The vertical singlet–triplet gap of hydantoin, by partitioning

Hydantoin, C₃H₄N₂O₂, has the SMILES O=C1CNC(=O)N1, whose order numbers its heavy atoms. Its heavy atoms are held planar, with these (x, y, z) in Å and their images under x → −x: O1 (0, 0.94, 2.23), C2 (0, 0.52, 1.10), C3 (0, −0.95, 0.65), N4 (0, −0.84, −0.80), C5 (0, 0.46, −1.24), O6 (0, 0.87, −2.38), N7 (0, 1.25, −0.07), H on C3 (−0.89, −1.46, 1.04). The other hydrogens lie on the outer bisectors, with N–H = 1.01 Å. π means odd in x. Ĥ is the Coulomb Hamiltonian of 10 π electrons (42 more are frozen) in 8 orbitals: π₁² π₂² π₃² π₄² π₅² of Hartree–Fock (RHF) in cc-pVDZ, and the 3 virtual π combinations closest to the STO-3G space. Its rounded integrals define a finite-basis problem, not the continuum one. Energies are in mEh, with totals counted from E(RHF) = −374.636 Eh. The Fock levels are π₁ −692 (27% on C3), π₂ −589, π₃ −562 (37% on O1), π₄ −436 (45% on N7), π₅ −416 (60% on N4), π₆ 222 (42% on C2), π₇ 316 (42% on C5) and π₈ 618 (47% each on C3 and H). Percentages are uncertified weights of orbitals on atoms (all H together) and, below, of vectors in excitations i → a of the RHF determinant (only the largest are listed). The active orbitals are then relaxed to minimize the mean energy of the two states below (CASSCF), and keep their names.

Bound G = E(triplet) − E(singlet) between the lowest states of each spin in these orbitals (labels in Cs), from growing sets of perturbatively selected configurations. Bounds are rounded outwards. Widths are taken from the printed bounds; other table entries, intermediate steps and diagnostics use unrounded values.

As an exception, the bounds on G come from the printed bounds on the two energies. The Ritz bound U is rounded up.

Each set starts from the heaviest configuration in its spin's lowest state, as found by an untimed diagonalization. The kept configurations give a Ritz bound U, with residual r. Replacing Ĥ's block among the others by anything smaller gives a lower bound, as a small Schur complement. Two choices are a flat floor q, and a scaled diagonal U + κ(D − U), with D each configuration's mean energy. The best q and κ are found from that whole block, and proved by Cholesky factorizations. For small r, the scaled bound is usually about U − e₂/κ, where e₂ = Σr²/(D − U) is the second-order correction.

The singlet (1176 ¹A′ states) starts from RHF's occupations. Its largest second-order terms are 4.35 (π₃² → π₆²), 3.88 (π₄ π₅ → π₆ π₇) and 3.75 (π₄² → π₇²). With a residual norm of 253.37 and q = 303, the flat bound is 153.91 − √(149.09² + 253.37²) ≈ −140.1.
kept | ms | U | ‖r‖ | q | flat bound | e₂ | κ | scaled bound | state that limits κ
1 | 600 | 4.9 | 253 | 303 | −140.1 | 49.3 | 0.46 | −87.3 | 13% π₄² → π₆²
6 | 440 | −9.8 | 227 | 313 | −130.4 | 36.7 | 0.49 | −79.2 | 37% π₄ → π₆
23 | 440 | −31.2 | 176 | 337 | −113.3 | 19.6 | 0.54 | −68.5 | 28% π₄ → π₆
81 | 420 | −50.8 | 74.5 | 549 | −61.1 | 2.67 | 0.61 | −55.5 | 4.1% π₂ π₄² → π₆ π₇ π₈
221 | 400 | −53.17 | 38.6 | 719 | −55.28 | 0.564 | 0.63 | −54.12 | 5.8% π₂ π₄² → π₆ π₇ π₈
529 | 890 | −53.69 | 17.3 | 741 | −54.10 | 0.109 | 0.72 | −53.85 | 8.1% π₂ π₃ π₅ → π₆ π₈²
With 221 kept, the scaled bound is 0.31 under the uncertified −53.809, and the flat one 1.5. Plain U − e₂ is no bound: with 1 kept it gives −44.4, above that −53.809.

The triplet (1512 ³A′ states) starts from π₄ → π₆. Left outside is a state that is 40% π₅ → π₆, too low for a useful κ. With a residual norm of 266.28 and q = 238, the flat bound is 281.77 − √(43.77² + 266.28²) ≈ 11.9.
kept | ms | U | ‖r‖ | q | flat bound | e₂ | κ | scaled bound | state that limits κ
1 | 520 | 325.6 | 266 | 238 | 11.9 | – | – | – | 40% π₅ → π₆
6 | 1400 | 228.1 | 220 | 445 | 91.1 | 38.7 | 0.40 | 146.7 | 13% π₄² → π₆ π₇
26 | 1300 | 209.1 | 185 | 463 | 107.9 | 22.4 | 0.44 | 159.6 | 12% π₄ π₅ → π₆²
97 | 900 | 193.2 | 123 | 482 | 136.5 | 8.40 | 0.56 | 177.3 | 22% π₅ → π₈
280 | 1400 | 185.3 | 61.0 | 507 | 171.3 | 1.87 | 0.63 | 182.0 | 5.1% π₂ π₄² → π₆ π₇ π₈
681 | 1900 | 183.42 | 24.9 | 823 | 182.37 | 0.240 | 0.71 | 183.06 | 6.0% π₂ π₄² π₅ → π₆ π₇ π₈²
With 280 kept, the scaled bound is 1.2 under the uncertified 183.155, and the flat one 12. Plain U − e₂ is no bound: with 6 kept it gives 189.4, above that 183.155. Ignoring the signs outside the kept 280, as Gershgorin's discs do, would cut κ from 0.63 to −0.59.

Row by row, with the better lower bound, G lies in [7.0, 412.9], [156.5, 307.3], [190.8, 277.6], [228.1, 248.7], [235.17, 239.42] and [236.75, 237.27]. The last is [6.442, 6.457] eV, with a width of 0.22% of the uncertified |G| = 237.0 mEh. In this space the singlet is lower, as row 1 is the first to show.

Varying O1–C2 (moving its two sides rigidly), with new orbitals and about 45% kept:
O1–C2 | singlet | energy | triplet | energy | G
1.10 Å | ¹A′, 95% RHF's occupations | [−35.51, −35.33] | ³A′, 35% π₅ → π₆ | [227.81, 228.13] | [263.14, 263.64]
1.21 Å | ¹A′, 94% RHF's occupations | [−53.85, −53.69] | ³A′, 47% π₄ → π₆ | [183.06, 183.42] | [236.75, 237.27]
1.30 Å | ¹A′, 93% RHF's occupations | [−37.19, −37.01] | ³A′, 36% π₄ → π₆ | [160.09, 160.40] | [197.10, 197.59]
1.50 Å | ¹A′, 91% RHF's occupations | [41.85, 42.01] | ³A′, 82% π₅ → π₆ | [190.99, 191.22] | [148.98, 149.37]

So G falls at each step from 1.10 Å to 1.50 Å.